A screened interlayer exciton

For layers 3 apart with screening length r₀ = 3, the attraction is modelled as v = ∫₀^∞ e^(−t) dt/√(r² + 9 + 9t²). In excitonic units the relative motion in the continuum plane has H = −½∇² + V, with V = −v. Enclose E, the second level with angular momentum m = 0.

Bounds are rounded outwards (lower ones down, upper ones up), and coefficients so as to lower each tangent and raise the parabola. Gaps and percentages come from the printed numbers.

Near 0, v ≈ 0.2515, and far out v ≈ 1/r − 13.5/r³. Since V ≥ −1/r, the Coulomb level with one node, n = 3/2, gives E ≥ −1²/(2·1.5²) = −2/9. V is convex in 1/r, so it lies above its tangent at r = 5, −0.0586 − 0.4595/r. Hence E ≥ −0.0586 − 0.4595²/(2·1.5²) ≥ −0.1056. V is concave in r², so it lies below the parabola −0.1111 + 0.0002349r² that touches at r = 12. Its frequency is ω = √0.0004698, so E ≤ −0.1111 + 3ω ≤ −0.046.

Some values, each from the unrounded v:
r | r·v | V | tangent | parabola
0.3 | 0.0752 | −0.251 | −1.59 | −0.111
1 | 0.242 | −0.242 | −0.518 | −0.111
3 | 0.583 | −0.194 | −0.212 | −0.109
5 | 0.752 | −0.150 | −0.151 | −0.105
8 | 0.866 | −0.108 | −0.116 | −0.0961
10 | 0.904 | −0.0904 | −0.105 | −0.0876
20 | 0.970 | −0.0485 | −0.0816 | −0.0171
30 | 0.986 | −0.0329 | −0.0739 | 0.100
50 | 0.995 | −0.0199 | −0.0678 | 0.476

Temple's E ≥ ⟨H⟩ − variance/(ρ − ⟨H⟩) needs a floor ρ under all but two levels of m = 0. The tangent at r = 8.6, with n = 5/2, gives −0.0207 − 0.702²/(2·2.5²) ≥ −0.0602. Counting nodes in a staircase below V gives ρ = −0.0378.

Lehmann's and Ritz's bounds from (1 + αr)exp(−αr), with a geometric sequence of α chosen afresh in each row. The moments (uncertified) are Ritz's, and the variance is that of the mixture with the highest Temple bound. Gaps are relative to the binding at the best upper bound.
functions | first α | ratio | ⟨r⟩ | ⟨v⟩ | variance | lower | upper | gap/binding | seconds, given the α
2 | 0.24 | 1.2 | 12.7 | 0.0858 | 1.2e-4 | −0.0698 | −0.0652 | 0.068 | 0.1
3 | 0.33 | 1.2 | 10.3 | 0.101 | 3.5e-6 | −0.068021 | −0.067933 | 0.0013 | 0.04
4 | 0.3 | 1.2 | 10.1 | 0.102 | 1.3e-6 | −0.067989 | −0.067969 | 2.9e-4 | 0.05
6 | 0.3 | 1.2 | 10.1 | 0.102 | 5.5e-7 | −0.0679734 | −0.0679708 | 3.8e-5 | 0.2
9 | 0.3 | 1.2 | 10.1 | 0.102 | 5.5e-9 | −0.067971208 | −0.067971188 | 2.9e-7 | 0.09

So −0.067971208 ≤ E ≤ −0.067971188. Half of the variance comes from r < 7.0 with two functions, and from r < 22 with 9. Relative to the binding energy, the earlier lower bounds fall short of the best upper one by 227% (Coulomb) and 55% (tangent).

Some low levels:
m, level | tangent | parabola | lower | upper
0, 1 | −0.1893 | −0.1411 | −0.154788 | −0.154787
1, 1 | −0.1056 | −0.0791 | −0.093037 | −0.093036
0, 2 | −0.1056 | −0.046 | −0.067972 | −0.067971
2, 1 | −0.0602 | −0.046 | −0.056166 | −0.056165
1, 2 | −0.0602 | −0.0287 | −0.046992 | −0.046991
0, 3 | −0.0602 | −0.01925 | −0.037136 | −0.037135
So 2p lies at least 0.025 below 2s, with which 1/r makes it degenerate. The first two s levels' upper bounds give binding energies in the ratio 2.3, against 9 for 1/r.